Weighted cluster bounds for the t–J model on the chain of edge-sharing hexagons at n = 7/8

Spin-½ electrons move on an infinite one-dimensional lattice with sites A, B, C and D in each cell, and the operators c are projected so that no site is doubly occupied. Each cell's bonds, with the far end's cell offset in brackets, are of two types:
  α (legs): A–B, C–D, B–A(1), D–C(1)
  β (rungs): A–C
Coordination numbers are 3 for A and C, and 2 for B and D.

  H = Σ_bonds [−t T_ij + J(S_i·S_j − (1/4) n_i n_j)],

with T_ij = Σ_σ (c†_iσ c_jσ + h.c.), n_i = n_i↑ + n_i↓ and S_i the spin at i. Here t = 1 and J = 1. There are n = 7/8 electrons per site, or 7/2 per cell, and e is the ground-state energy per site. How well do clusters of 2 to 10 sites bound e from below?

Bounds are rounded outwards (lower ones down, upper ones up). Unless stated otherwise, gaps and percentages come from the printed numbers.

Single bonds. First write H as a sum of two-site operators h.
  α, 4 per cell (1 = A, 2 = B): h = −T_12 + S_1·S_2 − 0.25 n_1 n_2. With N = 0 to 2 electrons the lowest levels are 0, −1 and −1.
  β, 1 per cell (1 = A, 2 = C): the same h as α.
The minima add, so e ≥ [4 × (−1) − 1]/4 = −1.2500.

Upper bounds come from trial states. Uncorrelated sites, filled at random, have energy −245/1024. A Fermi sea with one fixed spin direction on each site in a quadrupled cell (hardly any net spin, densities that differ by up to 0.66 on equivalent sites) gives e ≤ −0.6259. Matrix-product states of bond dimension 16, 40 and 100 give e ≤ −0.8492, −0.8636 and −0.8669. A gap is the distance from a lower bound to −0.8669, relative to the energy −245/1024 + 0.8669 ≈ 0.6276 gained over the uncorrelated sites.

Anderson's clusters. Averaging a ground state over the lattice's symmetries keeps its energy and gives equivalent terms equal means. The equivalent sites are A ~ C and B ~ D. So if a cluster operator h has the same total coefficient, for each type of term, as one cell of H − μ Σ n_i, then 4e − 3.5μ = ⟨h⟩, which is at least the lowest level λ of h over all sectors of particle number and Sᶻ. Each bound has its own best μ, and a cluster's means refer to a mixture of the lowest states of h with the right density. The table gives the lower bound on e when each total is shared equally, and when the shares are optimized. Sites are named by position, so B1 is site B of cell 1.
row | sites | shape | bonds | largest sector | equal weights | optimized | gap | seconds
(a) | A0 B0 C0 | path | 1α 1β | 6 | −1.1431 | −1.1421 | 44% | <0.1
(b) | A0 B0 C0 D0 | path | 2α 1β | 12 | −1.1076 | −1.1076 | 38% | <0.1
(c) | B0 A1 B1 C1 | star | 2α 1β | 12 | −0.9647 | −0.9419 | 12% | <0.1
(d) | A0 B0 C0 D0 A1 | path | 3α 1β | 30 | −1.0495 | −1.0181 | 24% | 0.1
(e) | A0 B0 A1 B1 C1 | tree | 3α 1β | 30 | −0.9908 | −0.9323 | 10% | 0.1
(f) | A0 B0 C0 D0 A1 C1 | 6-ring | 4α 2β | 90 | −0.9735 | −0.9735 | 17% | <0.1
(g) | A0 B0 A1 B1 C1 A2 | tree | 4α 1β | 90 | −1.0056 | −0.9309 | 10% | 0.1
(h) | A0 B0 C0 D0 A1 B1 C1 | 6-ring, one dangling site | 5α 2β | 210 | −0.9722 | −0.9291 | 9.9% | 0.6
(i) | A0 B0 D0 A1 B1 C1 D1 | tree | 5α 1β | 210 | −0.9590 | −0.9216 | 8.7% | 0.4
(j) | A0 B0 C0 D0 A1 B1 C1 D1 | 6-ring, two dangling sites | 6α 2β | 560 | −0.9497 | −0.9165 | 7.9% | 0.5
(k) | A0 B0 C0 D0 A1 B1 C1 D1 A2 | 6-ring, three dangling sites | 7α 2β | 1680 | −0.9558 | −0.9114 | 7.1% | 3
(l) | B0 D0 A1 B1 C1 D1 A2 B2 C2 | 6-ring, three dangling sites | 7α 2β | 1680 | −0.9348 | −0.9026 | 5.7% | 3
(m) | A0 B0 C0 D0 A1 B1 C1 D1 A2 C2 | two 6-rings | 8α 3β | 4200 | −0.9225 | −0.9007 | 5.4% | 3
(n) | B0 D0 A1 B1 C1 D1 A2 B2 C2 D2 | 6-ring, four dangling sites | 8α 2β | 4200 | −0.9167 | −0.8986 | 5.1% | 3
With equal weights (d), (e), (f), (g), (h) and (k) each lose to some smaller cluster. Optimized, (k) with 9 sites beats every equal-weight row. At equal size, optimized (g) beats (f), (i) beats (h) and (n) beats (m) despite having fewer bonds.

Number the sites as listed, from 1. Row (a) has bonds α 12, β 13. Its optimized weights, at μ = 0.53, round to
  h = −4 T_12 − T_13 + 4 S_1·S_2 + S_1·S_3 − n_1 n_2 − 0.25 n_1 n_3 − 0.36 n_1 − 0.7 n_3 − 1.06 n_2.
With 0, 1, 2, … electrons the lowest levels are about 0.00, −4.84, −6.423, −6.423. The proved minimum gives e ≥ [−6.4235 + 0.53 × 3.5]/4 ≥ −1.1422. A separate certificate, not shown, has less rounded coefficients, and its own minimum over all particle numbers gives −1.1421.

Row (e) has bonds α 12 23 34, β 35. Its optimized weights, at μ = 0.66, round to
  h = −0.67 T_12 − 1.91 T_23 − 1.42 T_34 − T_35 + 0.44 S_1·S_2 + 1.97 S_2·S_3 + 1.59 S_3·S_4 + S_3·S_5 − 0.01 n_1 n_2 − 0.61 n_2 n_3 − 0.38 n_3 n_4 − 0.25 n_3 n_5 − 0.39 n_1 − 0.72 n_3 − 0.21 n_5 − 0.89 n_2 − 0.43 n_4.
The levels are about 0.00, −3.33, −5.30, −5.84, −6.042, −6.041. The proved minimum gives e ≥ [−6.0421 + 0.66 × 3.5]/4 ≥ −0.9331. A separate certificate with less rounded coefficients gives −0.9323.

Row (g) has bonds α 12 23 34 46, β 35. Its optimized weights, at μ = 0.67, round to
  h = −0.72(T_12 + T_46)/2 − 3.28(T_23 + T_34)/2 − T_35 + 0.5(S_1·S_2 + S_4·S_6)/2 + 3.5(S_2·S_3 + S_3·S_4)/2 + S_3·S_5 − 0.07(n_1 n_2 + n_4 n_6)/2 − 0.93(n_2 n_3 + n_3 n_4)/2 − 0.25 n_3 n_5 − 0.36(n_1 + n_6)/2 − 0.76 n_3 − 0.22 n_5 − 1.34(n_2 + n_4)/2.
The levels are about 0.00, −3.23, −5.14, −5.64, −5.90, −6.068, −6.067. The proved minimum gives e ≥ [−6.0685 + 0.67 × 3.5]/4 ≥ −0.9309.

Row (l) has bonds α 13 25 34 47 56 69 78, β 35 79. In its certificate, at μ = 0.6, h is the sum over rows of the coefficient times the average of the operators.
operators | equal share | mean at equal shares (uncertified) | optimized coefficient, rounded
T_ij on α bonds, total −4:
  T_13 | 1/7 | 0.32 | −0.6
  T_25 | 1/7 | 0.07 | −0.33
  T_34 | 1/7 | 0.44 | −1
  T_47 | 1/7 | 0.44 | −0.87
  T_56 | 1/7 | 0.08 | −0.42
  T_69 | 1/7 | 0.08 | −0.27
  T_78 | 1/7 | 0.33 | −0.51
T_ij on β bonds, total −1:
  T_35 | 1/2 | 0.15 | −0.6
  T_79 | 1/2 | 0.16 | −0.4
S_i·S_j on α bonds, total 4:
  S_1·S_3 | 1/7 | −0.42 | 0.59
  S_2·S_5 | 1/7 | −0.60 | 0.21
  S_3·S_4 | 1/7 | −0.20 | 1.09
  S_4·S_7 | 1/7 | −0.19 | 1.04
  S_5·S_6 | 1/7 | −0.23 | 0.35
  S_6·S_9 | 1/7 | −0.59 | 0.16
  S_7·S_8 | 1/7 | −0.41 | 0.56
n_i n_j on α bonds, total −1:
  n_1 n_3 | 1/7 | 0.67 | −0.15
  n_2 n_5 | 1/7 | 0.92 | −0.17
  n_3 n_4 | 1/7 | 0.53 | −0.35
  n_4 n_7 | 1/7 | 0.53 | −0.25
  n_5 n_6 | 1/7 | 0.91 | 0.02
  n_6 n_9 | 1/7 | 0.91 | −0.02
  n_7 n_8 | 1/7 | 0.66 | −0.08
S_i·S_j on β bonds, total 1:
  S_3·S_5 | 1/2 | −0.12 | 0.6
  S_7·S_9 | 1/2 | −0.15 | 0.4
n_i n_j on β bonds, total −0.25:
  n_3 n_5 | 1/2 | 0.77 | −0.18
  n_7 n_9 | 1/2 | 0.76 | −0.07
n_i on A and C, total −1.2:
  n_3 | 1/4 | 0.82 | −0.32
  n_5 | 1/4 | 0.95 | −0.33
  n_7 | 1/4 | 0.81 | −0.35
  n_9 | 1/4 | 0.95 | −0.2
n_i on B and D, total −1.2:
  n_1 | 1/5 | 0.85 | −0.23
  n_2 | 1/5 | 0.97 | −0.06
  n_4 | 1/5 | 0.71 | −0.31
  n_6 | 1/5 | 0.96 | −0.37
  n_8 | 1/5 | 0.85 | −0.23
The levels are about 0.00, −1.87, −3.30, −4.15, −4.80, −5.27, −5.60, −5.709, −5.711, −5.700. The proved minimum gives e ≥ [−5.7110 + 0.6 × 3.5]/4 ≥ −0.9028. A separate certificate with less rounded coefficients gives −0.9026. Equal weights let ⟨S_4·S_7⟩ exceed ⟨S_2·S_5⟩ by 0.41, and the optimum brings both to about −0.34.

Reweighting (l) gains 0.0322, or 47% of its gap at equal weights. By the unrounded bounds of separate runs, reweighting only S_i·S_j gives 90% of that gain, only n_i gives 42%, only n_i n_j gives 42% and only T_ij gives 38%. Reweighting all but S_i·S_j gives 47%, all but n_i gives over 99%, all but n_i n_j gives over 99% and all but T_ij gives 95%.

The gap 0.0357 of (l) splits among the terms of H by the difference of their uncertified means:
term | coefficient per site | mean in the bound | in the best trial state | part of the gap
T_ij on α bonds | −1 | 0.2357 | 0.2242 | 0.012
T_ij on β bonds | −0.25 | 0.1876 | 0.1638 | 0.006
S_i·S_j on α bonds | 1 | −0.3446 | −0.3108 | 0.034
n_i n_j on α bonds | −0.25 | 0.7509 | 0.7536 | −0.001
S_i·S_j on β bonds | 0.25 | −0.1632 | −0.2180 | −0.014
n_i n_j on β bonds | −0.0625 | 0.7485 | 0.7700 | −0.001

Result: −0.8986 ≤ e ≤ −0.8669, a gap of 5.1%. The lower bound comes from row (n), by a separate certificate that is not shown. The best mean-field energy found, −0.6259, is too high by 0.2410 to 0.2727.